Sum-rule bounds on the polarizability of CP⁻

CP⁻ has a bond of 1.60 Å, with z pointing from C to P. Ĥ is the Coulomb Hamiltonian of 8 electrons (14 more are frozen) in 8 orbitals: 6σ² 7σ² 2π⁴ of Hartree–Fock (RHF) in aug-cc-pVDZ, and the 4 virtual combinations spanning their coupled response to an electric field along z. Its rounded integrals define a finite-basis problem, not the continuum one. Energies are in Eh, with totals counted from E(RHF) = −378.538 Eh. The Fock levels are 6σ −0.337 (63% on P), 7σ −0.161 (68% on C), 2π −0.128 (62% on P), v₁ 0.260, v₂ 0.282 and v₃ 0.402. Percentages are uncertified weights of orbitals on atoms and, below, of vectors in excitations i → a of the RHF determinant (only the largest are listed).

ψ is the lowest of 492 ¹A₁ states (in C₂v). An excited state n, at ω above it, has strength s = |⟨n|Z|ψ⟩|², where Z sums the electrons' coordinates. Bound α_zz = 2Σs/ω in atomic units, from the sums m_k = Σsωᵏ, which are expectation values in ψ, and a sharp floor under ω. Bounds are rounded outwards. Widths are taken from the printed bounds; other table entries, intermediate steps and diagnostics use unrounded values.

Z takes ψ into 491 excited ¹A₁ states, as 57% 2π → v₁ and 32% 7σ → v₂. The lowest (98% 2π → v₁) has ω ≥ Δ = 0.181. Both ψ and Δ come from an untimed diagonalization, and are then verified. The sums are m₀ = 10.4331, m₁ = 2.84146, m₂ = 0.814631 and m₃ = 0.260240. Putting every ω at Δ gives Unsöld's α_zz ≤ 2m₀/Δ = 20.866/0.181 ≈ 116. The mean is a₁ = m₁/m₀ = 0.27235, so by convexity α_zz ≥ 20.866/0.27235 ≈ 76.6. With the variance b₁² = m₂/m₀ − a₁² ≈ 0.003907, the worst case is a 2×2 matrix with elements a₁, b₁ and a* that has one level at Δ. That needs a* = 0.181 + 0.003907/(0.27235 − 0.181) ≈ 0.2238, so α_zz ≤ 20.866/(0.27235 − 0.003907/0.2238) ≈ 81.9. From m₃ the true element is a₂ ≈ 0.6692, and 20.866/(0.27235 − 0.003907/0.6692) ≈ 78.29 is a lower bound again. In general the sums through m_2k fix k Lanczos steps, and α_zz = 2m₀/(a₁ − b₁²/(a₂ − b₂²/…)). As the derivatives of 1/ω alternate in sign, this is too low when cut off after a_k (Gauss), and too high when closed by the a* that puts a pole at Δ (Radau):
k | a_k | b_k | a* | α_zz ≥ | ≤ | width/middle
1 | 0.2724 | 0.06250 | 0.2238 | 76.6 | 81.9 | 6.7%
2 | 0.6692 | 0.2972 | 0.3794 | 78.29 | 79.23 | 1.2%
3 | 0.9690 | 0.5693 | 0.7306 | 78.56 | 78.88 | 0.41%
4 | 1.320 | 0.5701 | 0.7328 | 78.67 | 78.79 | 0.15%
5 | 1.626 | 0.6749 | 0.6911 | 78.709 | 78.743 | 0.043%
6 | 1.593 | 0.8024 | 0.8952 | 78.718 | 78.731 | 0.017%

The 6 steps take 2 ms. At k = 2, Gauss puts the rounded strengths 10.19 at 0.263 and 0.24 at 0.679, and Radau 1.32 at 0.181, 9.03 at 0.280 and 0.08 at 0.860. The uncertified spectrum's main lines are 2.23 at 0.224 (85% 7σ → v₂), 7.51 at 0.271 (80% 2π → v₁) and 0.330 at 0.400 (71% 6σ → v₂). Radau's pole at Δ gives 18% of its bound, but that level is dark. The upper side has 53% of the unrounded slack. The oscillator strengths sum to 2m₁ = 5.68, against 8 active electrons.

For comparison, coupled Hartree–Fock with all electrons and all of aug-cc-pVDZ gives α_zz = 74.3 (uncertified). At a frequency ν < 0.181, 2/ω becomes 1/(ω − ν) + 1/(ω + ν). At k = 6, the ν² coefficient of α_zz lies in [1173.5, 1178.3], and α_zz(ν) in:
ν | k = 1 | k = 2 | k = 6
0.054 | [79.7, 86.9] | [81.7, 83.2] | [82.302, 82.335]
0.11 | [91.5, 109.7] | [94.8, 99.5] | [96.22, 96.47]
0.16 | [116, 229] | [124, 163] | [129.1, 133.9]

Changing C–P from 1.60 Å, with new orbitals:
C–P | Δ | m₀ | a₁ | b₁ | α_zz at k = 1 | at k = 6
1.90 Å | 0.146 | 11.75 | 0.2564 | 0.0593 | [91.6, 99.4] | [93.4831, 93.4861]
2.60 Å | 0.080 | 12.81 | 0.1871 | 0.0875 | [136, 188] | [150.47, 150.78]

So α_zz rises at each step from 1.60 Å to 2.60 Å.